Young-diagram inequalities for the SU(3) orthogonal-dimer chain

For each n ∈ ℤ, the sites aₙ, bₙ, cₙ and dₙ have three states (colours), P swaps two sites, and

H = Σₙ [4 [P(aₙ, bₙ) + P(aₙ, cₙ) + P(bₙ, dₙ) + P(cₙ, dₙ)] + 3 [P(bₙ, cₙ) + P(dₙ, aₙ₊₁)]].

Bound the ground-state energy per cell, e, in exact rationals.

Bounds and percentage ranges are rounded outwards (lower ends down, upper ends up), but values after ≈ are rounded to the nearest. The gap and percentages come from the printed bounds.

Averaged over n, let x = ⟨P(aₙ, bₙ) + P(aₙ, cₙ) + P(bₙ, dₙ) + P(cₙ, dₙ)⟩/4, y = ⟨P(bₙ, cₙ)⟩ and z = ⟨P(dₙ, aₙ₊₁)⟩, so that e = 16x + 3y + 3z. A block here is two groups of sites, with one coupling inside each and one between them. The sum P(A) of all swaps in a group equals Σ(column − row) over the boxes of its Young diagram, which has at most three rows and is written by row lengths. The swaps across are P(A; B) = P(A ∪ B) − P(A) − P(B), and α⊗β → γ gives the diagrams of A, B and A ∪ B. A block's lowest level, averaged over its images under the lattice's symmetries, is a linear inequality on the means, and a linear program combines these.

Single bonds give x ≥ −1, y ≥ −1 and z ≥ −1, so e ≥ −16 − 3 − 3 = −22. Such blocks of three gain nothing in x, y and z alone.

Blocks of four sites:
- P(a₁, d₁; b₁, c₁) is least for [11]⊗[2] → [211], at −2 + 1 − 1 = −2, tied with [2]⊗[11] → [211] and [2]⊗[2] → [22], so x ≥ −1/2 (the last optimum had −1).
Then e = 16x + 3y + 3z ≥ −8 − 3 − 3 = −14. An optimal point is x = −1/2, y = −1, z = −1. Such blocks of five or six gain nothing in x, y and z alone.

Bring in the uncoupled p = ⟨P(bₙ, aₙ₊₁) + P(cₙ, aₙ₊₁) + P(dₙ, bₙ₊₁) + P(dₙ, cₙ₊₁)⟩/4, which must cancel in the end:
- P(b₁, c₁, d₁, a₂) is least in [211], at −1 − 2 + 1 = −2, so 2x + y + z + 2p ≥ −2.
- 2P(c₁, a₂; d₁) − P(c₁, a₂) is least for [11]⊗[1] → [111], at 2(−3 + 1) − (−1) = −3, tied with [2]⊗[1] → [21], so 2x + 2z − p ≥ −3.
Then e = (62/5)x + (3/5)(2x + y + z + 2p) + (6/5)(2x + 2z − p) + (12/5)y ≥ −31/5 − 6/5 − 18/5 − 12/5 = −67/5 = −13.4. An optimal point is x = −1/2, y = −1, z = −4/5, p = 2/5.

Bring in the uncoupled q = ⟨P(aₙ, dₙ)⟩, which must cancel in the end:
- 3P(b₁, c₁, d₁; a₁, a₂) + 5P(b₁, c₁, d₁) is least for [111]⊗[11] → [221], at 3(−2 + 3 + 1) + 5×(−3) = −9, tied with [111]⊗[2] → [311] and [21]⊗[2] → [221], so 16x + 5y + 3z + 6p + 3q ≥ −9.
- −2P(b₁, c₁; a₂) + P(b₁, c₁) is least for [11]⊗[1] → [21], at −2(0 + 1) + (−1) = −3, tied with [2]⊗[1] → [3], so y − 4p ≥ −3.
- P(a₁, d₁) is ±1, so q ≤ 1.
Then e = (364/55)x + (27/55)(16x + 5y + 3z + 6p + 3q) + (42/55)(2x + 2z − p) + (6/11)(y − 4p) − (81/55)q ≥ −182/55 − 243/55 − 126/55 − 18/11 − 81/55 = −722/55 ≈ −13.1273. An optimal point is x = −1/2, y = −53/55, z = −41/55, p = 28/55, q = 1.

All two-group blocks of up to six among seven consecutive sites (ordered a₁, b₁, c₁, d₁, a₂, …), with 11 unknowns, stay at −722/55. The uncoupled p and q were picked with hindsight, by trying subsets of the means in this program's certificate.

From above, take products of antisymmetrized blocks. A swap is −1 inside one, and between blocks its mean is the chance of equal colours. Periods of 1, 2 and 3 cells were searched.
- Single sites, repeated every two cells: give colour 1 to a₁, d₁, b₂, colour 2 to b₁, a₂, d₂ and colour 3 to c₁, c₂. Then x = 0, y = 0 and z = 0, so e ≤ 0.
- Pairs, repeated every cell: antisymmetrize a₁b₁ in colours {1, 2} and c₁d₁ in colours {1, 3}. Then x = (−2×1 + 2×1/4)/4 = −3/8, y = 1/4 and z = 1/4, so e ≤ −9/2 = −4.5.
- Up to three sites, repeated every two cells: antisymmetrize a₁b₁c₁ in a singlet, d₁a₂ in colours {1, 2} and b₂c₂d₂ in a singlet. Then x = (−4×1 + 4×1/3)/8 = −1/3, y = −1 and z = (−1 + 1/3)/2 = −1/3, so e ≤ −28/3 ≈ −9.3333.

Numerically, weighted clusters of 9 sites certify e ≥ −12.016 (0.5 s for the best cluster tried), and a matrix-product state of bond dimension 32 certifies e ≤ −11.646 (5 s). The gap between the rational bounds −722/55 and −28/3 is 3.79, about 20% of the best upper bound's depth below the infinite-temperature energy of 22/3. By the numerical bounds, the rational lower bound's own error is 29 to 40% of that gap.

The matrix-product state has x = −0.475, y = −1.000, z = −0.348, p = 0.443 and q = 0.940 (uncertified). Its excess over −722/55 is the sum of each inequality's slack times its multiplier:

inequality | slack | multiplier | product
x ≥ −1/2 | 0.025 | 364/55 | 0.165
16x + 5y + 3z + 6p + 3q ≥ −9 | 0.834 | 27/55 | 0.409
2x + 2z − p ≥ −3 | 0.911 | 42/55 | 0.696
y − 4p ≥ −3 | 0.228 | 6/11 | 0.124
q ≤ 1 | 0.060 | 81/55 | 0.088

These products, from the rounded means, add up to 1.482.